Using the spin of an open shell in a 2-RDM bound: 5 electrons in 5 orbitals of CoCl(CO)₂⁻ with its Co–C5 bond stretched to 2.05 Å

CoCl(CO)₂⁻, trigonal planar at the metal, with its Co–C5 bond stretched from 1.79 to 2.05 Å. It lies in the xy plane. Bond lengths in Å: Co–C3 1.79. We keep 5 electrons in 5 localized ROHF/def2-SVP orbitals of the doublet, and freeze the other 68. Filled in the mean field: 1 = d(Co), 2 = σ(C3–Co–C5). Half filled: 3 = dz²(Co). Empty: 4 = s(Co), 5 = π*(Co–C3).

H = Σ h_pq E_pq + ½ Σ (pq|rs)(E_pq E_rs − δ_qr E_ps), where E_pq = a_p†a_q + b_p†b_q, and a and b annihilate up and down electrons. Our bounds are for this finite model, defined by these rounded integrals, with h_pq = h_qp, (pq|rs) = (qp|rs) = (rs|pq) and all others zero. Repulsion integrals under 6 were replaced by their mean field. All energies are in millihartree.
h11 = −2906, h22 = −1851, h33 = −2810, h44 = −1141, h55 = −1780, h12 = −24, h13 = 15, h14 = 69, h15 = −126, h23 = 3, h24 = −107, h25 = −628, h34 = 244, h35 = −29, h45 = −120
(11|11) = 887, (11|22) = 461, (11|33) = 818, (11|44) = 358, (11|55) = 529, (22|22) = 376, (22|33) = 445, (22|44) = 289, (22|55) = 396, (33|33) = 909, (33|44) = 363, (33|55) = 509, (44|44) = 272, (44|55) = 295, (55|55) = 500
(12|12) = 10, (13|13) = 37, (14|14) = 10, (15|15) = 14, (23|23) = 11, (24|24) = 13, (25|25) = 120, (34|34) = 25, (35|35) = 18, (45|45) = 10
(11|12) = 8, (11|13) = −8, (11|14) = −31, (11|15) = 52, (11|24) = 37, (11|25) = 202, (11|34) = −91, (11|35) = 14, (11|45) = 37, (22|14) = −6, (22|15) = 11, (22|25) = 43, (22|34) = −34, (22|45) = 18, (33|12) = 7, (33|13) = −7, (33|14) = −27, (33|15) = 47, (33|24) = 33, (33|25) = 194, (33|34) = −103, (33|35) = 14, (33|45) = 35, (44|14) = −6, (44|15) = 8, (44|24) = 9, (44|25) = 34, (44|34) = −18, (44|45) = 9, (55|12) = 16, (55|14) = −7, (55|15) = 14, (55|24) = 12, (55|25) = 32, (55|34) = −46, (55|45) = 23
(12|15) = 6, (12|25) = −6, (13|14) = −7, (14|25) = −15, (15|25) = 24, (15|34) = −7, (23|35) = 13, (24|25) = 16, (24|34) = −6, (25|34) = −30, (25|35) = 6, (25|45) = 11, (34|45) = −6

How cheaply can we narrow the window on the energy E of the lowest doublet, and how much comes from its spin alone? The variational 2-RDM (two-electron reduced density matrix) lower bound, or bootstrap, is a semidefinite program. Its unknowns are the one- and two-body moments (expectation values), and it minimizes ⟨H⟩ under conditions that the true state meets. The moments that it finds, the minimizer, need not be those of any state. They can be taken real, and averaged over spin rotations. For an open shell, averaging over rotations makes the program smaller but the bound weaker. We start with the sum rules ⟨N⟩ = 5, ⟨E_pq N⟩ = 5⟨E_pq⟩ and ⟨S²⟩ = ¾, and with ⟨O†O⟩ ≥ 0 for every O that removes two electrons (the P condition), adds two (Q) or moves one (G). Our plan from the start is to take the state with Sz = S in place of the average over rotations. In the first step we compare that with some cheap conditions, and then we set a target for the gap. At each later step we try further conditions, going on to larger ones, up to a limit, if none gains much. We shortlist them by their results, and from that list keep the cheapest that meets the target, or else the cheapest that gains at least two thirds as much as the best.

For orbital 1, say, α1 = a1†a1, β1 = b1†b1, α1′ = 1 − α1, n1 = E11, m1 = 2 − n1, q1 = n1 − 1, S1 is its spin, and z1 and s1 project on zero and single occupation. A configuration lists the number of electrons in each orbital. The upper bound comes from a trial state, here the lowest doublet eigenvector, at −6788.118. Its main configurations, with their weights rounded down, are 22100 95.0%, 20102 2.7%, 21101 0.68%, 11102 0.50%, 12101 0.30%, 21011 0.21%. Numbers are computed in floating point unless they are called proved. Proved bounds are rounded outwards. Unproved energies and gains can be off by 1 in their last digit, as we round them so that they add up. Working uses the printed numbers, an expectation value given without working uses the unrounded moments, and a 0 may be a small number rounded.

Step 1. P, Q and G give −6791.098, which leaves a gap of 2.980. We show a few of the moments, rounded, in units of 10⁻⁴. We mostly pick ones that differ a lot from the trial state's, or that a test below depends on.
moment | meaning | trial state | minimizer
m1 | holes in d(Co) | 117 | 233
z2 | σ(C3–Co–C5) empty | 291 | 349
S2·S5 | spin correlation of σ(C3–Co–C5) and π*(Co–C3) | −10 | −23
S3·S5 | spin correlation of dz²(Co) and π*(Co–C3) | −35 | 17
E52 | an electron from σ(C3–Co–C5) to π*(Co–C3) | 155 | 195
E53² | a pair from dz²(Co) to π*(Co–C3) | 0 | −58
E32E53 | electrons from σ(C3–Co–C5) to dz²(Co) and from dz²(Co) to π*(Co–C3) | −1234 | −1846
Against the trial state, the minimizer changes the terms of H that move no electrons by +4.81. Among the others, it saves most on moving an electron from σ(C3–Co–C5) to π*(Co–C3) (−2.93), then two electrons from σ(C3–Co–C5) and dz²(Co) to s(Co) and π*(Co–C3) (−1.67), then two electrons from d(Co) and σ(C3–Co–C5) to s(Co) and π*(Co–C3) (−1.11).

In this step we search separately for inequalities that involve the total spin, and reserve up to two numbered tests for them, even if other kinds of test promise more. To find the other numbered tests, we scan thousands of simple inequalities and equations at the minimizer, and pick a few that it breaks, favouring short ones with a large estimated gain.

(1) While σ(C3–Co–C5) holds one electron, the other orbitals have spin 0 or 1, to make ½ in all. Then S2·S = ½(S² + S2² − (S − S2)²) is ¾ or −¼. So S2·S ≥ −¼ s2.
⟨S2·S⟩ = ⟨¾ s2 + S1·S2 + S2·S3 + S2·S4 + S2·S5⟩ = ¾(88) + (−44) + (−57) + (−4) + (−23) = −62
⟨¼ s2 + S2·S⟩ = ¼(88) + (−62) = −40, which is impossible. The trial state gives 64. Mixing in 40/104 ≈ 38% of the trial state would repair it, so alone it can close at most that much of the gap.

Erdahl's T1 condition is ⟨O†O + OO†⟩ ≥ 0 for any sum O of products of three annihilators. The three-body terms cancel.
(2) This tests the amplitude for moving an electron from σ(C3–Co–C5) to π*(Co–C3) with the T1 operators u = a2b3a5, v = a1b3a5 and w = a3a5b5, writing (u,v) for ⟨u†v + vu†⟩.
(u,u) = ⟨α2β3α5 + α2′β3′α5′⟩ = ⟨α2′ − α2′β3 − α2′α5 + β3α5⟩ = 393 − 193 − 382 + 233 = 51
(v,v) = ⟨α1β3α5 + α1′β3′α5′⟩ = ⟨α1′ − α1′β3 − α1′α5 + β3α5⟩ = 117 − 89 − 89 + 233 = 172
(w,w) = ⟨α3α5β5 + α3′α5′β5′⟩ = ⟨1 − α3 − α5 − β5 + α3α5 + α3β5 + α5β5⟩ = 10000 − 5014 − 438 − 438 + 244 + 233 + 384 = 4971
(u,v) = ⟨−a2†a1 + a2†a1β3 + a2†a1α5⟩ = −(−97) + (−70) + (−104) = −77
(u,w) = ⟨−a3†b5†b3a2⟩ = 582
(v,w) = ⟨−a3†b5†b3a1⟩ = 70
For O = 9u + 4v − w, (O,O) = 81(51) + 16(172) + 4971 + 72(−77) − 18(582) − 8(70) = −4726, which is impossible. The trial state gives 2602. So alone it can close at most 4726/7328 ≈ 64% of the gap.

(3) An orbital that is empty or doubly occupied acts as a spin ½ (Anderson's pseudospin), which adding a pair flips. W = ¼[(n3 − 1)(n5 − 1) − (E35² + E53²)] is a product of the pseudospins of dz²(Co) and π*(Co–C3). It is ¼ or −¾ if neither is singly occupied, and otherwise 0. So W ≤ ¼(1 − s3).
⟨¼(1 − s3) − W⟩ = ⟨¼ + ¼ q3 − ¼ s3 − ¼ q3n5 + ½ E53²⟩ = 2500 + ¼(29) − ¼(9953) − ¼(78) + ½(−58) = −29.5, which is impossible. The trial state gives 9.7. So alone it can close at most 29.5/39.2 ≈ 75% of the gap.

T2 is like T1, but for products of a creator followed by two annihilators. Braces limit O to some orbitals. Three sets in braces give the orbitals for each of O's three factors.
A condition's cost is its number of Lagrange multipliers: one for an equation or inequality, and r(r + 1)/2 for each spin block with r rows, which makes 1000 for P, Q and G. Its least eigenvalue is that of its matrix at the current minimizer, in the moments' units, with a row for each distinct product of operators. Its gain is the rise in the bound when we add it and solve again.
Instead of averaging over rotations, we can take the member |ψ⟩ of the multiplet with Sz = S. Its up and down moments are then separate unknowns, the sum rules say that N↑ − 3, N↓ − 2 and S₊ = Σ a_p†b_p annihilate it, and each block has one change in Sz instead of one spin.
To search for good orbitals for a type of condition, we estimate the gains of many choices, solve with up to three of the most promising, and list the best. Other candidates may just take the orbitals of a numbered test. In all we solve with 18 conditions, and list 11.
condition | cost | least eigenvalue | gain
(1) alone | 1 | – | 0.026
(3) alone | 1 | – | 0.054
(2) alone | 1 | – | 0.412
(1) for every choice of orbitals | 5 | – | 0.026
T1 on {3}{5}{1,2,5} | 18 | −88 | 0.464
(3) for every choice of orbitals | 20 | – | 0.054
T2 on {1,2,5}†{3}{1,2,5} | 216 | −180 | 1.240
T1 on {1,2,3,5} | 220 | −140 | 1.296
T2 on {2,3,5} | 423 | −169 | 0.807
T1 on {2,5}{1,2,3}{1,2,4,5} | 423 | −142 | 1.430
P, Q and G for Sz = S | 2795 | – | 2.179
Taking Sz = S gains most in this table, but we put a low cap on the others' cost. Adding all of T1 instead would gain 1.961 at a cost of 875. As planned, we take Sz = S from now on, and the gap falls to 0.801. We set a target of 0.15.

Step 2.
moment | meaning | trial state | minimizer
m1 | holes in d(Co) | 117 | 160
n4 | electrons in s(Co) | 63 | 90
m1q3 | holes in d(Co) times excess electrons in dz²(Co) | 8 | 38
α1 − β1 | spin density of d(Co) | 20 | 43
α3 − β3 | spin density of dz²(Co) | 9872 | 9840

The negative eigenvalues of the whole T1 matrix, over spin orbitals, add up to −226 in those units, with most weight on products of the orbitals 245 (11%), 133 (9%), 135 (8%) and 124 (7%). Those of T2 add up to −1174, led by 2†25 (6%), 2†15 (5%), 5†25 (4%) and 5†24 (4%).

(4) In a doublet, the spins of σ(C3–Co–C5) and π*(Co–C3) are correlated equally along every axis, since 3 S2z S5z − S2·S5 has spin 2, which can't couple ½ to ½.
⟨3 S2z S5z − S2·S5⟩ = ⟨−½ α2′α5 + ½ β2′α5 + ½ α2′β5 + a2†b5†b2a5 − ½ β2′β5⟩ = −½(357) + ½(353) + ½(315) + 9 − ½(338) = −4.5, which is impossible.

(5) X = α3 + β3 − β1′ takes integer values, so X(X − 1) ≥ 0.
⟨½X(X − 1)⟩ = ⟨β1′ − β1′α3 − β1′β3 + α3β3⟩ = 101 − 94 − 33 + 13 = −13, which is impossible. The trial state gives 1.3.

T2′ extends T2 by letting each of its two squares add its own single annihilators, on any of the same orbitals, to O. We can ask that a few orbitals have a positive reduced density matrix, with only the electron numbers and spins that the other orbitals can complete. Its higher moments are new unknowns, shared with any other condition on those orbitals. Spin-resolved P, Q and G count only the part of O|ψ⟩ whose spin equals its Sz = M ≥ 0. With O′ = [S₊, O] and O″ = [S₊, O′], its squared norm is ⟨O†O⟩ − ⟨O′†O′⟩/(2M + 2) + ⟨O″†O″⟩/(2(2M + 2)(2M + 3)). The quadrupole sum rules say that all two-body operators of spin 2 have zero expectation in a doublet.
We solve with 16 conditions, and list 12.
condition | cost | least eigenvalue | gain
(5) alone | 1 | – | 0.070
(5) for every choice of orbitals | 20 | – | 0.070
quadrupole sum rules | 55 | – | 0.105
T1 on {1,3,4} | 92 | −14 | 0.095
T2′ on {3}†{2}{4,5} | 216 | −9.4 | 0.042
T2′ on {1,2} | 216 | 9.1 | 0.000
density matrices of all pairs | 260 | – | 0.072
T2 on {3}†{1,2}{1,2,4,5} | 336 | −10 | 0.076
spin-resolved Q | 380 | −3.4 | 0.020
spin-resolved P | 380 | −5.3 | 0.032
density matrices of {1,2,5}, {2,3,5} and {2,4,5} | 615 | – | 0.294
spin-resolved G | 1600 | −24 | 0.241
We keep the density matrices of {1,2,5}, {2,3,5} and {2,4,5}, and the gap falls to 0.507.

Step 3. The unit is now 10⁻⁵.
moment | meaning | trial state | minimizer
m1 | holes in d(Co) | 1172 | 1419
α1 − β1 | spin density of d(Co) | 202 | 337
α3 − β3 | spin density of dz²(Co) | 98720 | 98544
S3·S4 | spin correlation of dz²(Co) and s(Co) | −11 | −66
E52E43 | electrons from σ(C3–Co–C5) to π*(Co–C3) and from dz²(Co) to s(Co) | 6428 | 7003

The negative eigenvalues of T1 add up to −1309, led by 135 (9%), 124 (8%), 133 (8%) and 234 (7%). Those of T2 add up to −6714, led by 2†15 (4%), 2†25 (4%), 5†25 (4%) and 5†24 (3%).

(6) In a doublet, the spins of dz²(Co) and s(Co) are correlated equally along every axis, since 3 S3z S4z − S3·S4 has spin 2, which can't couple ½ to ½.
⟨3 S3z S4z − S3·S4⟩ = ⟨½ α3α4 − ½ β3α4 − ½ α3β4 + a3†b4†b3a4 + ½ β3β4⟩ = ½(203) − ½(143) − ½(217) + 35 + ½(36) = −25.5, which is impossible.

We solve with 12 conditions, and list 8.
condition | cost | least eigenvalue | gain
quadrupole sum rules | 55 | – | 0.042
T1 on {1}{3}{1,2,3,4} | 78 | −66 | 0.046
T1 on {1,3,4} | 92 | −51 | 0.024
T2′ on {1,2} | 216 | 81 | 0.000
T2 on {1,2,4,5}†{3}{1,3} | 292 | −13 | 0.001
spin-resolved Q | 380 | −18 | 0.010
spin-resolved P | 380 | −15 | 0.009
spin-resolved G | 1600 | −108 | 0.128
We keep spin-resolved G, and the gap falls to 0.379.

Step 4.
moment | meaning | trial state | minimizer
m1 | holes in d(Co) | 1172 | 1342
n4 | electrons in s(Co) | 628 | 748
α1 − β1 | spin density of d(Co) | 202 | 291
α3 − β3 | spin density of dz²(Co) | 98720 | 98579
E52E43 | electrons from σ(C3–Co–C5) to π*(Co–C3) and from dz²(Co) to s(Co) | 6428 | 6955
Against the trial state, the minimizer changes the terms of H that move no electrons by +0.94. Among the others, it saves most on moving two electrons from σ(C3–Co–C5) and dz²(Co) to s(Co) and π*(Co–C3) (−0.32), then two electrons from d(Co) and σ(C3–Co–C5) to s(Co) and π*(Co–C3) (−0.20), then an electron from dz²(Co) to s(Co) (−0.15).

The negative eigenvalues of T1 add up to −731, led by 124 (9%), 145 (9%), 245 (8%) and 133 (7%). Those of T2 add up to −3635, led by 5†25 (5%), 2†25 (5%), 2†15 (4%) and 5†24 (3%).

(7) In a doublet, the spins of σ(C3–Co–C5) and dz²(Co) are correlated equally along every axis, since S2·S3 − 3 S2z S3z has spin 2, which can't couple ½ to ½.
⟨S2·S3 − 3 S2z S3z⟩ = ⟨½ α2′α3 − ½ β2′α3 − ½ α2′β3 − a2†b3†b2a3 + ½ β2′β3⟩ = ½(3448) − ½(3307) − ½(45) − 331 + ½(538) = −14, which is impossible.

We solve with 24 conditions, and list 12. From a long list like this one we also drop some at random, but never the best of all.
condition | cost | least eigenvalue | gain
quadrupole sum rules | 55 | – | 0.021
T1 on {1}{3}{1,2,3,4} | 78 | −24 | 0.007
T1 on {1,3,5} | 92 | −18 | 0.003
T1 on {3}{1,3}{2,3,5} | 96 | −28 | 0.008
spin-resolved P | 380 | −9.7 | 0.006
spin-resolved Q | 380 | −9.2 | 0.003
density matrices of {1,2,3}, {1,2,4} and {1,3,4} | 615 | – | 0.036
T1 on {3}{1,2,4,5}{1,2,3,4,5} | 744 | −51 | 0.041
density matrices of {1,2,3}, {1,2,4}, {1,3,4} and {1,3,5} | 820 | – | 0.038
T2′ on {1,2,3} | 1896 | 12 | 0.000
T2 on {2,5}†{2,3}{1,3,4,5} | 2190 | −25 | 0.003
all of T1 | 2660 | −68 | 0.158
We keep all of T1, and the gap falls to 0.221.

Step 5.
moment | meaning | trial state | minimizer
m1 | holes in d(Co) | 1172 | 1273
n4 | electrons in s(Co) | 628 | 709
α1 − β1 | spin density of d(Co) | 202 | 253
α3 − β3 | spin density of dz²(Co) | 98720 | 98642
E52E43 | electrons from σ(C3–Co–C5) to π*(Co–C3) and from dz²(Co) to s(Co) | 6428 | 6849

The whole T1 matrix has hardly any negative part. The negative eigenvalues of T2 add up to −508, led by 5†25 (15%), 2†25 (11%), 5†24 (7%) and 2†15 (5%).

condition | cost | least eigenvalue | gain
quadrupole sum rules | 55 | – | 0.010
spin-resolved Q | 380 | −0.15 | 0.000
spin-resolved P | 380 | −0.51 | 0.000
T1 on {3}{1,2,4,5}{1,2,3,4,5} | 744 | 0.31 | 0.000
density matrices of {1,2,3}, {1,2,4}, {1,3,4} and {1,3,5} | 820 | – | 0.010
T2′ on {1,2,3,4,5}†{1,2}{1,2,3,5} | 9770 | −33 | 0.093
The last addition has cut the gain of T1 on {3}{1,2,4,5}{1,2,3,4,5} from 0.041 to 0.000. We keep T2′ on {1,2,3,4,5}†{1,2}{1,2,3,5}, and the gap falls to 0.128.

That meets the target. All three spin-resolved conditions and the quadrupole sum rules, in place of our additions, would leave 0.505. Leaving out each addition in turn would lose 0.002, 0.006, 0.097 and 0.093. So spin-resolved G, the costliest that the target can spare, could now be dropped, which would save 1600 and leave a gap of 0.134. For comparison, P, Q and G for Sz = S would leave 0.251 with all of T1 at a cost of 2660, or 0.006 with all of T2′ at a cost of 36960.

For the conditions that we kept, the Lagrange multipliers write H as a constant plus terms with nonnegative expectation values (a sum-of-squares certificate, too long to print). Rounding them and the trial state, checking in exact arithmetic and rounding the result outwards proves −6788.247 ≤ E ≤ −6788.118.
Evaluating the certificate in the trial state shows where the remaining gap is, rounded so as to add up: 0.005 in P, 0.004 in Q, 0.003 in G, 0.012 in the density matrices of {1,2,5}, {2,3,5} and {2,4,5}, 0.044 in spin-resolved G, 0.015 in all of T1 and 0.045 in T2′ on {1,2,3,4,5}†{1,2}{1,2,3,5}.